NH₂⁸⁺ as a scalene triangle: a lower bound from the local energy of a combination of Slater functions

An electron moves around these fixed nuclei, with positions (x, y, z) in bohr:
  1: charge 7 at (0, 0, 0)
  2: charge 1 at (0.41, −0.42, 0)
  3: charge 1 at (0.67, 0.06, 0)
E is the ground-state energy. In atomic units, without the constant repulsion between the nuclei, H = −∇²/2 + V, where V is the sum over the nuclei of −(charge)/(distance from the nucleus). Write Δ for ∇².
A variational calculation with many Gaussians gives E ≈ −27.710 (computed). The task is to prove a lower bound without a basis set.

Terms that are alike share a coefficient, and are written as sums:
  Σ is over all the nuclei
  Σ_A is over nucleus 1
  Σ_B is over nucleus 2
  Σ_C is over nucleus 3
  Σ_K is over the pair (2, 3), 0.55 apart
  Σ_L is over the pair (1, 2), 0.59 apart
  Σ_M is over the pair (1, 3), 0.67 apart
Inside a sum, a is the electron's distance from the first nucleus and b from the second. So |∇a| = 1 and Δa = 2/a, and c = ∇a·∇b is the cosine of the angle between the directions to the two nuclei. Also r² = x² + y² + z².

For a positive function P, which may have cusps but no kink across a surface, the local energy of φ = P is
  W = Hφ/φ = V − ΔP/(2P).
For any state ψ, integration by parts gives ⟨ψ|H − W|ψ⟩ = ∫|∇ψ − ψ∇φ/φ|²/2 ≥ 0, so E ≥ inf W (Barta's inequality). If P is a linear combination of fixed functions, W ≥ a given bound is one linear constraint on the coefficients for each point, so the best bound comes from linear programs, and needs no integrals. Only a few constraints are active. Adding a multiple of f to P changes W at the rate ((V − W)f − Δf/2)/P. The sum of these rates, weighted by the active constraints' Lagrange multipliers, is the rate at which the best bound starts to change, so it gives the coefficient's sign. The exception is an f that outgrows P far away, as a negative coefficient would then make P negative. Limits are for ε → 0⁺. Where W diverges, the constraint is that its leading coefficient is not negative, and the rates are those of that coefficient. The rates use the printed coefficients. Multipliers and optimized values are only computed. The multipliers add up to 1, apart from those where W diverges, and negligible ones are left out. “Proved” means that P > 0 and W ≥ the bound were verified for all configurations by interval arithmetic on boxes, with 1/r as a coordinate far away, and with each pole bounded through its coefficient. Proved bounds are rounded down, and the gaps and their percentages come from the bounds and E as printed.

Far away, W tends to −k²/2 if P falls off as exp(−kr), so the bound can only approach E if k ≤ √(−2E) ≈ 7.44. Start with equal orbitals on all the nuclei, P = Σ(exp(−6.6a)). At a nucleus, W has a pole with coefficient 6.6/P minus the charge. For one nucleus of each kind:
  nucleus 1: P ≈ 1.033, coefficient −0.611
  nucleus 2: P ≈ 1.048, coefficient 5.298
  nucleus 3: P ≈ 1.039, coefficient 5.352
A negative pole leaves W unbounded below, so this gives no bound.

Each new term comes from a scan of simple ones, with exponents and constants sized from the variational calculation. Every candidate in turn is added, with all the coefficients roughly optimized, and is set aside if that fails or makes them very large. One of the rest is picked by how close its bound comes to the computed E, with a penalty for a long formula. The other candidates shown are sampled afterwards, favouring those that gain, but leaving out any that beat it or nearly tie. Pairs of the candidates shown are tried too, though some may be skipped. A pair is kept only if it looks clearly better than those tried that include the term picked and have no tiny coefficient. The search also tries dropping a term that it added earlier. These tries are reported only when they are adopted.

Round 1. About 130 candidates are tried for a term βf, including these:
  f = Σ_M(exp(−3.3a − 3.3b)), Δf = Σ_M((−6.6/a − 6.6/b + 21.78(1 + c)) exp(−3.3a − 3.3b)).
  f = Σ_C(exp(−10a)), Δf = Σ_C((100 − 20/a) exp(−10a)).
  f = Σ_K(a² exp(−6.6b)), Δf = Σ_K((6 − 13.2a²/b + 43.56a² − 26.4ac) exp(−6.6b)). It outgrows P far away, so β ≥ 0.
  f = Σ_A(exp(−6.6a)/(0.5 + a)), Δf = Σ_A((−13.2/(a(0.5 + a)) + 43.56/(0.5 + a) − 2/(a(0.5 + a)²) + 13.2/(0.5 + a)² + 2/(0.5 + a)³) exp(−6.6a)).
  f = x² exp(−6.6√(0.03 + r²))/(0.03 + r²), Δf = (2/(0.03 + r²) − 46.2x²/((0.03 + r²)√(0.03 + r²)) − 14x²/(0.03 + r²)² + 43.56r²x²/(0.03 + r²)² + 33r²x²/((0.03 + r²)²√(0.03 + r²)) + 8r²x²/(0.03 + r²)³) exp(−6.6√(0.03 + r²)).
  f = exp(−6.6√(0.1 + r²)), Δf = (43.56r²/(0.1 + r²) + 6.6r²/((0.1 + r²)√(0.1 + r²)) − 19.8/√(0.1 + r²)) exp(−6.6√(0.1 + r²)).
With all the coefficients optimized again:
  f | best β | bound
  Σ_M(exp(−3.3a − 3.3b)) | −1.6 | −75
  Σ_C(exp(−10a)) | no bound
  Σ_K(a² exp(−6.6b)) | no bound
  Σ_A(exp(−6.6a)/(0.5 + a)) | 0.88 | −33
  x² exp(−6.6√(0.03 + r²))/(0.03 + r²) | no bound
  exp(−6.6√(0.1 + r²)) | −0.72 | −35
Keep Σ_A(exp(−6.6a)/(0.5 + a)), so that P = Σ(exp(−6.6a)) + β Σ_A(exp(−6.6a)/(0.5 + a)).
With β = 0.9, E ≥ −33 is proved, which leaves a gap of 5.3 to the computed E.
At the optimum, the active constraint is:
  (1) (0.2, −0.09, 0), 0.22 from nucleus 1: multiplier 1

Round 2. About 130 candidates are tried for a term γf, including these:
  f = Σ_C(a³ exp(−6.6a)), Δf = Σ_C((12a − 52.8a² + 43.56a³) exp(−6.6a)). It outgrows P far away, so γ ≥ 0.
  f = Σ_M(exp(−6.6b)/(0.5 + a)), Δf = Σ_M((−13.2/(b(0.5 + a)) + 43.56/(0.5 + a) − 2/(a(0.5 + a)²) + 13.2c/(0.5 + a)² + 2/(0.5 + a)³) exp(−6.6b)).
  f = Σ_L(exp(−6.6a)/(0.2 + b)), Δf = Σ_L((−13.2/(a(0.2 + b)) + 43.56/(0.2 + b) − 2/(b(0.2 + b)²) + 13.2c/(0.2 + b)² + 2/(0.2 + b)³) exp(−6.6a)).
  f = Σ_A(exp(−6.6a)), Δf = Σ_A((43.56 − 13.2/a) exp(−6.6a)).
  f = Σ_M((a + b)² exp(−3.3a − 3.3b)), Δf = Σ_M((4(a + b)/a − 6.6(a + b)²/a + 4(a + b)/b − 6.6(a + b)²/b + 4(1 + c) − 26.4(1 + c)(a + b) + 21.78(1 + c)(a + b)²) exp(−3.3a − 3.3b)). It outgrows P far away, so γ ≥ 0.
  f = Σ_L((a − b) exp(−6.6a)), Δf = Σ_L((2/a − 13.2(a − b)/a − 2/b + 13.2(c − 1) + 43.56(a − b)) exp(−6.6a)).
  f = Σ_C(a² exp(−10a)), Δf = Σ_C((6 − 60a + 100a²) exp(−10a)).
With all the coefficients optimized again:
  f | rate at (1) | best γ | bound
  Σ_C(a³ exp(−6.6a)) | 0.025 | 80 | −32.6
  Σ_M(exp(−6.6b)/(0.5 + a)) | −0.062 | no gain (meaning under about 1% of what is left to gain)
  Σ_L(exp(−6.6a)/(0.2 + b)) | 9.6 | 0.69 | −30.5
  Σ_A(exp(−6.6a)) | 1.7 | 20 | −29.4
  Σ_M((a + b)² exp(−3.3a − 3.3b)) | 0.047 | no gain
  Σ_L((a − b) exp(−6.6a)) | 3.4 | 0.60 | −31.2
  Σ_C(a² exp(−10a)) | −0.014 | −11 | −32.7
Keep Σ_A(exp(−6.6a)), so that P = Σ(exp(−6.6a)) + β Σ_A(exp(−6.6a)/(0.5 + a)) + γ Σ_A(exp(−6.6a)).
With γ = 20 and β = 2.8, E ≥ −29.44 is proved, which leaves a gap of 1.7.
At the optimum, the active constraints are:
  (1) (0.28, −0.15, 0), 0.30 from nucleus 2: multiplier 0.9
  (2) (0.03, −0.02, 0), 0.036 from nucleus 1: multiplier 0.1

Round 3. About 120 candidates are tried for a term δf, including these:
  f = Σ_M(b² exp(−6.6a)), Δf = Σ_M((6 − 13.2b²/a + 43.56b² − 26.4bc) exp(−6.6a)). It outgrows P far away, so δ ≥ 0.
  f = x exp(−10√(0.03 + r²)), Δf = (100r²x/(0.03 + r²) + 10r²x/((0.03 + r²)√(0.03 + r²)) − 50x/√(0.03 + r²)) exp(−10√(0.03 + r²)).
  f = Σ_L(exp(−3.3a − 3.3b)/(a + b)), Δf = Σ_L((−6.6/(a(a + b)) − 6.6/(b(a + b)) + 21.78(1 + c)/(a + b) − 2/(a(a + b)²) − 2/(b(a + b)²) + 13.2(1 + c)/(a + b)² + 4(1 + c)/(a + b)³) exp(−3.3a − 3.3b)).
  f = x exp(−10√(0.1 + r²)), Δf = (100r²x/(0.1 + r²) + 10r²x/((0.1 + r²)√(0.1 + r²)) − 50x/√(0.1 + r²)) exp(−10√(0.1 + r²)).
  f = Σ_L((a − b) exp(−6.6a)).
  f = Σ_B(a² exp(−20a)), Δf = Σ_B((6 − 120a + 400a²) exp(−20a)).
With all the coefficients optimized again:
  f | rates at (1), (2) | weighted sum | best δ | bound
  Σ_M(b² exp(−6.6a)) | −0.23, −0.47 | −0.25 | no gain
  x exp(−10√(0.03 + r²)) | 0.051, −0.0074 | 0.045 | 9.6 | −28.93
  Σ_L(exp(−3.3a − 3.3b)/(a + b)) | 1.9, −0.25 | 1.7 | 2.4 | −28.92
  x exp(−10√(0.1 + r²)) | 0.027, −0.0054 | 0.024 | 70 | −28.68
  Σ_L((a − b) exp(−6.6a)) | 0.47, −0.36 | 0.39 | 3.7 | −28.81
  Σ_B(a² exp(−20a)) | −0.0022, −0.000064 | −0.0020 | −82 | −29.28
Keep x exp(−10√(0.1 + r²)), so that P = Σ(exp(−6.6a)) + β Σ_A(exp(−6.6a)/(0.5 + a)) + γ Σ_A(exp(−6.6a)) + δx exp(−10√(0.1 + r²)).
With δ = 70, γ = 27 and β = 5.5, E ≥ −28.7 is proved, which leaves a gap of 0.99.
At the optimum, the active constraints are:
  (1) (0.07, −0.07, 0), 0.099 from nucleus 1: multiplier 0.56
  (2) (−0.19, −0.05, 0), 0.20 from nucleus 1: multiplier 0.24
  (3) (0.28, −0.23, 0), 0.23 from nucleus 2: multiplier 0.2

Round 4. So far k = 6.6. Try other values in P = Σ(exp(−ka)) + β Σ_A(exp(−ka)/(0.5 + a)) + γ Σ_A(exp(−ka)) + δx exp(−10√(0.1 + r²)), optimizing the coefficients for each:
  k = 5.3: set aside (meaning that the optimization failed, or made a coefficient far larger)
  k = 5.9: set aside
  k = 6.4: set aside
  k = 6.6: −28.68
  k = 6.9: −28.70
  k = 7.4: −29.88
So k stays at 6.6.

Round 5. About 120 candidates are tried for a term ηf, including these:
  f = Σ_M(a exp(−6.6b)), Δf = Σ_M((2/a − 13.2a/b + 43.56a − 13.2c) exp(−6.6b)). It outgrows P far away, so η ≥ 0.
  f = Σ_K((a − b) exp(−6.6a)), Δf = Σ_K((2/a − 13.2(a − b)/a − 2/b + 13.2(c − 1) + 43.56(a − b)) exp(−6.6a)).
  f = z² exp(−10√(0.1 + r²)), Δf = (2 + 100r²z²/(0.1 + r²) + 10r²z²/((0.1 + r²)√(0.1 + r²)) − 70z²/√(0.1 + r²)) exp(−10√(0.1 + r²)).
  f = Σ_L(exp(−6.6a)/(0.5 + b)), Δf = Σ_L((−13.2/(a(0.5 + b)) + 43.56/(0.5 + b) − 2/(b(0.5 + b)²) + 13.2c/(0.5 + b)² + 2/(0.5 + b)³) exp(−6.6a)).
  f = Σ_C(exp(−6.6a)/(0.5 + a)), Δf = Σ_C((−13.2/(a(0.5 + a)) + 43.56/(0.5 + a) − 2/(a(0.5 + a)²) + 13.2/(0.5 + a)² + 2/(0.5 + a)³) exp(−6.6a)).
With all the coefficients optimized again:
  f | rates at (1), (2), (3) | weighted sum | best η | bound
  Σ_M(a exp(−6.6b)) | −0.017, −0.0011, −0.071 | −0.024 | no gain
  Σ_K((a − b) exp(−6.6a)) | 0.019, 0.0048, 0.13 | 0.038 | 0.87 | −28.66
  z² exp(−10√(0.1 + r²)) | −0.0019, −0.0025, −0.0023 | −0.0021 | −120 | −28.48
  Σ_L(exp(−6.6a)/(0.5 + b)) | 0.19, −0.024, 0.43 | 0.19 | 2.0 | −28.46
  Σ_C(exp(−6.6a)/(0.5 + a)) | −0.049, −0.0071, −0.13 | −0.055 | −0.34 | −28.66
Keep Σ_L(exp(−6.6a)/(0.5 + b)), so that P = Σ(exp(−6.6a)) + β Σ_A(exp(−6.6a)/(0.5 + a)) + γ Σ_A(exp(−6.6a)) + δx exp(−10√(0.1 + r²)) + η Σ_L(exp(−6.6a)/(0.5 + b)).
With η = 2, δ = 40, γ = 22 and β = 4.6, E ≥ −28.48 is proved, which leaves a gap of 0.77.
At the optimum, the active constraints are:
  (1) (−0.14, −0.02, 0), 0.14 from nucleus 1: multiplier 0.42
  (2) (0.08, 0.05, 0), 0.094 from nucleus 1: multiplier 0.33
  (3) (0.39, −0.06, 0), 0.30 from nucleus 3: multiplier 0.25

Round 6. About 120 candidates are tried for a term ζf, including these:
  f = Σ_K(ab exp(−10a − 10b)), Δf = Σ_K((2a/b + 2b/a − 20a(2 + c) − 20b(2 + c) + 2c + 200ab(1 + c)) exp(−10a − 10b)).
  f = z² exp(−10√(0.1 + r²)).
  f = z² exp(−10√(0.03 + r²)), Δf = (2 + 100r²z²/(0.03 + r²) + 10r²z²/((0.03 + r²)√(0.03 + r²)) − 70z²/√(0.03 + r²)) exp(−10√(0.03 + r²)).
  f = Σ_K(ab exp(−5a − 5b)), Δf = Σ_K((2a/b + 2b/a − 10a(2 + c) − 10b(2 + c) + 2c + 50ab(1 + c)) exp(−5a − 5b)).
With all the coefficients optimized again:
  f | rates at (1), (2), (3) | weighted sum | best ζ | bound
  Σ_K(ab exp(−10a − 10b)) | −0.0000019, −0.000021, 0.0013 | 0.00032 | 740 | −28.41
  z² exp(−10√(0.1 + r²)) | −0.0025, −0.0021, −0.0025 | −0.0024 | −110 | −28.30
  z² exp(−10√(0.03 + r²)) | −0.0086, −0.0079, −0.0052 | −0.0075 | −14 | −28.39
  Σ_K(ab exp(−5a − 5b)) | −0.00090, −0.0029, 0.035 | 0.0074 | 82 | −28.38
Keep z² exp(−10√(0.1 + r²)), so that P = Σ(exp(−6.6a)) + β Σ_A(exp(−6.6a)/(0.5 + a)) + γ Σ_A(exp(−6.6a)) + δx exp(−10√(0.1 + r²)) + η Σ_L(exp(−6.6a)/(0.5 + b)) + ζz² exp(−10√(0.1 + r²)).
With ζ = −100, η = 2, δ = 50, γ = 26 and β = 5.3, E ≥ −28.32 is proved, which leaves a gap of 0.61.

In all, P = Σ(exp(−6.6a)) + 5.3 Σ_A(exp(−6.6a)/(0.5 + a)) + 26 Σ_A(exp(−6.6a)) + 50x exp(−10√(0.1 + r²)) + 2 Σ_L(exp(−6.6a)/(0.5 + b)) − 100z² exp(−10√(0.1 + r²))
gives E ≥ −28.32. The gap is 2.2% of the binding energy, −E.